Two electrons in an oblate quantum dot

Two electrons in a trap with frequencies 1, 1 and 2.5 have the relative Hamiltonian H = p² + ¼[x² + y² + 6.25z²] + λ/r on ℝ³, in oscillator units, with λ = 2. E₁ ≤ E₂ ≤ … are its singlet levels that are even in z, with angular momentum 2 about that axis.

Bounds, including ρ, are rounded outwards (lower ones down, upper ones up). Gaps come from the printed numbers.

At λ = 0, the levels 2.5(i + ½) + (j + 1), with i even and j = 2, 4, …, begin with 4.25 at (0, 2), 6.25 at (0, 4), 8.25 at (0, 6), 9.25 at (2, 2) and 10.25 at (0, 8). The tangent 2/r ≥ 3/2.67 − r²/2.67³ takes 0.21015 off each squared trap frequency, leaving modes 2.45761 and 0.88874. So E₁ ≥ 5.018 from 1.12360 + 0.5 × 2.45761 + 3 × 0.88874 and E₂ ≥ 6.796 from 1.12360 + 0.5 × 2.45761 + 5 × 0.88874.

Trial functions are rᵏ Y(l, m = 2) exp(−0.4r²), with θ the angle from the z axis and |l| ≤ k ≤ D. H sends rᵏ to [l(l + 1) − k(k + 1)]rᵏ⁻² + λrᵏ⁻¹ + (1.6k + 2.4)rᵏ + (−0.39 + 1.3125 cos²θ)rᵏ⁺², and between l = 2, 4 and 6, cos²θ has diagonal 1/7, 31/77, 5/11 and couplings √(4/147) and √(224/4719).

Levels rise with λ, and if Eₙ₊₁ ≥ ρ, a state with mean η < ρ and variance σ² proves Eₙ ≥ η − σ²/(ρ − η). So start from E₅ ≥ 10.25, and raise λ while the Ritz value of E₄ (D = 28) stays under that.
λ | Ritz values just below η | η − σ²/(ρ − η) | from here on
2 | 5.11, 7.04, 8.99 | 10.0107 − (4.8×10⁻¹⁰)/(10.25 − 10.0107) | E₄ ≥ 10.01

At λ = 2, take ρ = 10.01. On the lowest three Ritz vectors, each negative eigenvalue μ of H − ρ against (H − ρ)² gives one of Lehmann's lower bounds ρ + 1/μ, from E₃ down. E₁'s gap is relative to its Coulomb shift 0.863.
D | functions | E₃ | E₂ | E₁ | σ² for E₁ | gap | time
4 | 4 | [6.49, 11.17] | [5.01, 8.11] | ≤ 5.228 | 0.56 | – | 8 ms
6 | 9 | [7.08, 10.12] | [5.10, 7.29] | ≤ 5.129 | 0.13 | – | 10 ms
8 | 16 | [7.30, 9.34] | [5.96, 7.10] | [5.102, 5.115] | 0.020 | 1.5% | 10 ms
12 | 36 | [8.81, 9.01] | [7.0389, 7.0438] | [5.112751, 5.112803] | 0.00024 | 0.0060% | 20 ms
16 | 64 | [8.9844, 8.9902] | [7.042861, 7.042924] | [5.11278910, 5.11278951] | 2.0×10⁻⁶ | 4.8×10⁻⁵% | 50 ms
24 | 144 | [8.9898181, 8.9898193] | [7.042915581, 7.042915587] | [5.112789428, 5.112789429] | 6.8×10⁻¹¹ | 1.2×10⁻⁷% | 0.12 s
For E₁ alone, ρ = 6.796 would have served too. E₁'s trial state has weights 0.8956, 0.0940, 0.0094, 0.0008 in l = 2, 4, 6, 8, and under 0.0001 in each other l.